Closed-walk bounds for the Γ-matrix Kitaev model on a 1/4-depleted simple cubic lattice, K = (1, 1, 1, 1)

Spins 3/2, each with five anticommuting Hermitian matrices Γ that square to 1, sit on an infinite simple cubic lattice with 1/4 of its sites removed. Its 3D cell has six sites (A1 to A4, B1, B2), and A3(0,0,−1) is A3 shifted by (0,0,−1) cells. Each cell's 14 bonds form four symmetry classes:
class 1, K₁ = 1: A1–A3(0,0,−1), A1–A3(−1,0,−1), A2–A4(0,1,0), A2–A4(1,1,0) (making chains)
class 2, K₂ = 1: A1–A2, A1–A2(−1,0,0), A3–A4, A3–A4(1,0,0) (making chains)
class 3, K₃ = 1: B1–B2, B1–B2(1,0,0) (making chains)
class 4, K₄ = 1: A1–B2, A2–B1, A3–B1, A4–B2 (making three-site paths)
A site uses a different Γ for each of its bonds in H = Σ K ΓᵢΓⱼ. Bound the ground-state energy per site, e, without assuming a flux sector.

Bounds are rounded outwards (lower ones down, upper ones up), and any percentage after “over” down. Gaps come from the printed bounds.

Kitaev's mapping turns H into free Majorana fermions with conserved bond signs uᵢⱼ = −uⱼᵢ = ±1. For the best signs, e = −⟨|ε|⟩/2, averaged over the eigenvalues ε of Mᵢⱼ = iKuᵢⱼ. Row sums show |ε| ≤ 5. The moments μₙ = ⟨εⁿ⟩ count closed walks, and odd loops cancel against their reverses. Let w₁, w₂ be the mean product of iu around these loops, from −1 (π flux) to 1:
w₁: A1–A2–A1(1,0,0)–A3(0,0,−1), four squares a cell
w₂: A1–A2–B1–B2, four squares a cell
With ΣK² = 5 at A1 and 4 at B1,
  μ₂ = 14/3
  μ₄ = 118/3 + (16/3)w₁ + (16/3)w₂
  μ₆ = 1196/3 + 128w₁ + 112w₂ + 52v
where −1 ≤ v ≤ 1 averages the 26 further loops a cell that 6 steps can trace.

Cauchy–Schwarz gives e ≥ −√μ₂/2 ≥ −1.0802. An even polynomial that touches t = |ε| from above at 2 and 3 uses more:
  1116 + 583t² − 32t⁴ + t⁶ − 1500t = (t − 2)²(t − 3)²(31 + 10t + t²) ≥ 0.
Averaging gives 1500⟨|ε|⟩ ≤ 8930/3 − (128/3)w₁ − (176/3)w₂ + 52v, which is at most 3130, at w₁ = −1, w₂ = −1 and v = 1. So e ≥ −313/300 > −1.0434.

For a trial sector, take u = 1 along each bond as listed, but −1 on A1–A2, A3–A4(1,0,0) and B1–B2, repeated in every cell. Then w₁ = −1 and w₂ = −1, and this sector has μ₄ = 86/3 and μ₆ = 584/3. Hölder's inequality gives e ≤ −√(μ₂³/μ₄)/2 ≤ −0.9414, and polynomials under |ε| of degree 8 and 32 give −0.9858 and −1.0115. An uncertified band sum is −1.0131.

Any even polynomial above |ε| on [0, 5] bounds e from below once every loop is given its worst flux. A linear program picks one of each degree, and Sturm's theorem checks it. The last two columns describe the uncertified optimum, and like the gap they use the loop relations.
degree | loop types | e ≥ | with loop relations | relative gap to −1.0115 | touches at t | w₁, w₂
2 | 0 | −1.0802 | −1.0802 | 6.8% | 2.2 | –
4 | 2 | −1.0642 | −1.0642 | 5.2% | 2.1, 5.0 | −1, −1
6 | 8 | −1.0412 | −1.0295 | 1.8% | 1.4, 2.8 | −0.94, −0.94
8 | 31 | −1.0412 | −1.0267 | 1.5% | 1.3, 2.6, 5.0 | −1, −1
10 | 179 | −1.0412 | −1.0206 | 0.90% | 1.1, 2.5, 3.4 | −0.98, −0.98
The 5628 loop relations at degree 10 are among the linear inequalities that follow when two loops' signs fix that of a third.

The best lower bound is the table's entry for degree 10 with loop relations, from a separate polynomial that isn't printed. So −1.0206 ≤ e ≤ −1.0115. At degree 10 with the loop relations, w₁ ≥ −0.49 would force e ≥ −1.0112, so over 74% of those squares have π flux; and w₂ ≥ −0.62 would force e ≥ −1.0111, so over 81% of those squares have π flux.